A semiclassical series with a proved remainder for a deep well in hyperbolic space

A particle in four-dimensional hyperbolic space of curvature −1 has H = −∇² + V with V = g²F² and F = cosh²r tanh r (ħ²/2m = 1), where r is the distance from a fixed point. E₀ is its lowest energy. Enclose E₀ for every g > 0.

Bounds are rounded outwards (lower ones down, upper ones up). Percentage gaps come from the rounded numbers as printed.

The ground state has no node, so work among radial states. Here ∇²ψ = ψ″ + 3ψ′ coth r, with weight sinh³r. Put y = sech²r ∈ (0, 1], so that y′ = −2y tanh r, tanh²r = 1 − y.

If exp(−∫W) decays, E₀ lies between the extremes of the local energy U = V + div W − W², where div W = W′ + 3W coth r. With W = gF + W₁, U = g(div F − 2FW₁) + A, where A = div W₁ − W₁². F grows while the corrections stay bounded, so the decay is assured.

Here div F = 5/y − 1, which is 4 where F = 0. W₁ = (5/2) tanh r makes the bracket equal to that everywhere, and A = 5(1 + 7y)/4. Now
  A − 5/4 = 35y/4 ≥ 0
  10 − A = 35/4 − 35y/4 = (35/4)(1 − y) ≥ 0
so 4g + 5/4 ≤ E₀ ≤ 4g + 10.

Next add W₂/g, with W₂ = (A − 10)/(2F) = −(35y/8) tanh r. Then U = 4g + 10 + B/g − W₂²/g², where B = div W₂ − 2W₁W₂ = −35y(2y − 1)/2. Now
  B + 35/2 = 35/2 + 35y/2 − 35y² = (1 − y)(35/2 + 35y) ≥ 0
  11/5 − B = 11/5 − 35y/2 + 35y² = 35(y − 1/4)² + 1/80 ≥ 0
  23/8 − W₂² = 23/8 − 1225y²/64 + 1225y³/64 = (y − 2/3)²(1225/192 + 1225y/64) + 17/432 ≥ 0
so 4g + 10 − 35/(2g) − 23/(8g²) ≤ E₀ ≤ 4g + 10 + 11/(5g).

The earlier formula gives the better upper bound at g = 4, 16 and 64. At three couplings, the best bounds on E₀ and their gap as a share of the energy itself are
g | lower | upper | numerical (uncertified) | gap
4 | 21.4 | 26.0 | 24.0 | 19%
16 | 72.89 | 74.00 | 73.18 | 1.5%
64 | 265.725 | 266.000 | 265.749 | 0.10%